Confining the equilibrium size of ¹A₁g in two electrons on charges 1/3, 1/2, 1/2, 1/2 and 1/2 (centred square)

Two electrons move in the continuum around fixed point charges: X(2), X(3), X(4) and X(5) go round a square, at a distance R from X(1) at its centre. In atomic units Ĥ = h₁ + h₂ + 1/r₁₂ + C/R, with h = −∇²/2 − (1/3)/r_X(1) − (1/2)/r_X(2) − (1/2)/r_X(3) − (1/2)/r_X(4) − (1/2)/r_X(5). Here C/R is the centres' exact repulsion, so C is 4·(1/6)/1 + 4·(1/4)/1.414 + 2·(1/4)/2 ≈ 1.624. The point group is D4h, with X(1) at (0, 0, 0)R and X(2) at (1.00, 0, 0)R and the others placed by symmetry. E(R) is the lowest level in ¹A₁g (totally symmetric). Where is its minimum, with the shape held fixed?

Bounds are rounded outwards (lower ones down, upper ones up), C is rounded down in the bound for small R, and each chord's constant term comes from its rounded slope. Gaps and percentages come from the printed numbers, and the gaps are rounded up.

At each size, h is replaced by certified lower bounds on its levels, and 1/r₁₂ by the smaller (Q r₁₂ Q)⁻¹ on a set Q of orbital pairs. That is Bazley's lower bound on E, and it also gives a ρ below the next level. A normalized ψ of K correlated Gaussians gives the upper bound λ, with residual r = (Ĥ − λ)ψ. For a shift c that makes Ĥ + c positive, (Ĥ − E)(Ĥ − ρ)/(Ĥ + c) ≥ 0. This weighted form of Temple's inequality puts E within the gap μ(ρ + c)/(ρ − λ) of λ, for a certified μ ≥ ⟨r|(Ĥ + c)⁻¹|r⟩, rounded up far enough to cover the rounding of λ. An uncertified scan with a small basis locates the well and guides the choice of sizes. At R = 1.64, where ρ = −0.232 and c = 1.8:

K | λ | weighted gap
8 | −0.5770 | 0.00258·1.568/0.3450 ≤ 0.0118
16 | −0.57788 | 0.000450·1.568/0.34588 ≤ 0.00205
32 | −0.578030 | 5.62×10⁻⁵·1.568/0.346030 ≤ 0.000255
64 | −0.5780483 | 5.52×10⁻⁶·1.568/0.3460483 ≤ 0.0000251
128 | −0.57805011 | 4.93×10⁻⁷·1.568/0.34605011 ≤ 0.00000224

The well's lowest upper bound is U = −0.57805011, at R = 1.64. Other sizes, each with its own c, can do with fewer Gaussians where they lie well above that:

R | Bazley | ρ | K | λ | weighted gap | best lower bound L | seconds
0.6 | −0.0025 | 0.726 | 8 | 0.0305 | 0.00306·3.52/0.6955 ≤ 0.0155 | 0.0150 | 7.0
1.25 | −0.5672 | −0.115 | 16 | −0.55031 | 0.000449·1.936/0.43531 ≤ 0.00200 | −0.55231 | 8.5
1.55 | −0.5888 | −0.213 | 64 | −0.5770264 | 5.22×10⁻⁶·1.65/0.3640264 ≤ 0.0000237 | −0.5770501 | 25
1.62 | −0.5892 | −0.228 | 128 | −0.57800518 | 5.38×10⁻⁷·1.6/0.35000518 ≤ 0.00000246 | −0.57800764 | 83
1.634 | −0.5887 | −0.231 | 128 | −0.57804665 | 4.95×10⁻⁷·1.586/0.34704665 ≤ 0.00000227 | −0.57804892 | 86
1.64 | −0.5889 | −0.232 | 128 | −0.57805011 | 4.93×10⁻⁷·1.568/0.34605011 ≤ 0.00000224 | −0.57805235 | 73
1.6455 | −0.5888 | −0.233 | 128 | −0.57804595 | 4.42×10⁻⁷·1.571/0.34504595 ≤ 0.00000202 | −0.57804797 | 77
1.665 | −0.5886 | −0.237 | 128 | −0.57797625 | 4.94×10⁻⁷·1.558/0.34097625 ≤ 0.00000226 | −0.57797851 | 77
1.77 | −0.5864 | −0.282 | 64 | −0.5763063 | 6.00×10⁻⁶·1.451/0.2943063 ≤ 0.0000296 | −0.5763359 | 25
2.4 | −0.5484 | −0.355 | 16 | −0.54280 | 0.000501·1.139/0.18780 ≤ 0.00304 | −0.54584 | 8.1
5 | −0.3986 | −0.320 | 8 | −0.3963 | 0.00289·0.696/0.0763 ≤ 0.0264 | −0.3986 | 7.8
11 | −0.2944 | −0.277 | 8 | −0.29340 | 0.000589·0.856/0.01640 ≤ 0.03075 | −0.2944 | 7.4

Scaling lengths by R turns R²Ĥ into a kinetic energy plus R times a fixed potential, so R²E is concave and lies above its chords. Between sizes a and b, R²(E − U) is therefore at least its own chord less |U|(R − a)(b − R). Give each size with L > U the reach w = R√((L − U)/|U|), rounded down. By Cauchy–Schwarz, E stays above U between two sizes whose reaches add up to more than the step between them:

R | L − U | w | w + next w, against the step
0.6 | 0.59305011 | 0.607 | 0.87 > 0.65
1.25 | 0.02574011 | 0.263 | 0.3274 > 0.3
1.55 | 0.00100001 | 0.0644 | 0.0782 > 0.07
1.62 | 0.00004247 | 0.0138 | 0.01614 > 0.014
1.634 | 0.00000119 | 0.00234 | —
1.64 | −0.00000224 | no reach | —
1.6455 | 0.00000214 | 0.00316 | 0.02166 > 0.0195
1.665 | 0.00007160 | 0.0185 | 0.1148 > 0.105
1.77 | 0.00171421 | 0.0963 | 0.6623 > 0.63
2.4 | 0.03221011 | 0.566 | 3.346 > 2.6
5 | 0.17945011 | 2.78 | 10.48 > 6
11 | 0.28365011 | 7.7 | —

For small R, uniting the centres and dropping the electrons' repulsion (1s², charge 7/3) gives E ≥ −49/9 + 1.6237/R, which is at least −0.04 up to R = 0.3. Its reach there is 0.289, and 0.896 > 0.3 joins it to R = 0.6. For large R, the lowest level of h is above −0.2502 at R = 11 and never falls on stretching (Lieb and Simon), so from there on E ≥ −0.5004 > U. Over all R, then, E is lowest between R = 1.634 and 1.6455 (±0.35%). The chords there, rounded down to R²E ≥ 1.55154474 − 1.89406972R and 1.55640732 − 1.89703471R, keep E above −0.5780530 and −0.5780526, so that minimum is in [−0.5780530, −0.57805011]. The minimum is between 0.32805011 and 0.3280530 below separated centres with one 1s electron on a charge 1/2 and one 1s electron on another charge 1/2 (−1/8 − 1/8 = −0.25), a depth known to ±0.00044%. Other ways of breaking up, or of changing shape, may lie lower. Bazley's bounds alone first exceed U at R = 1.25 and 2.4, going outwards.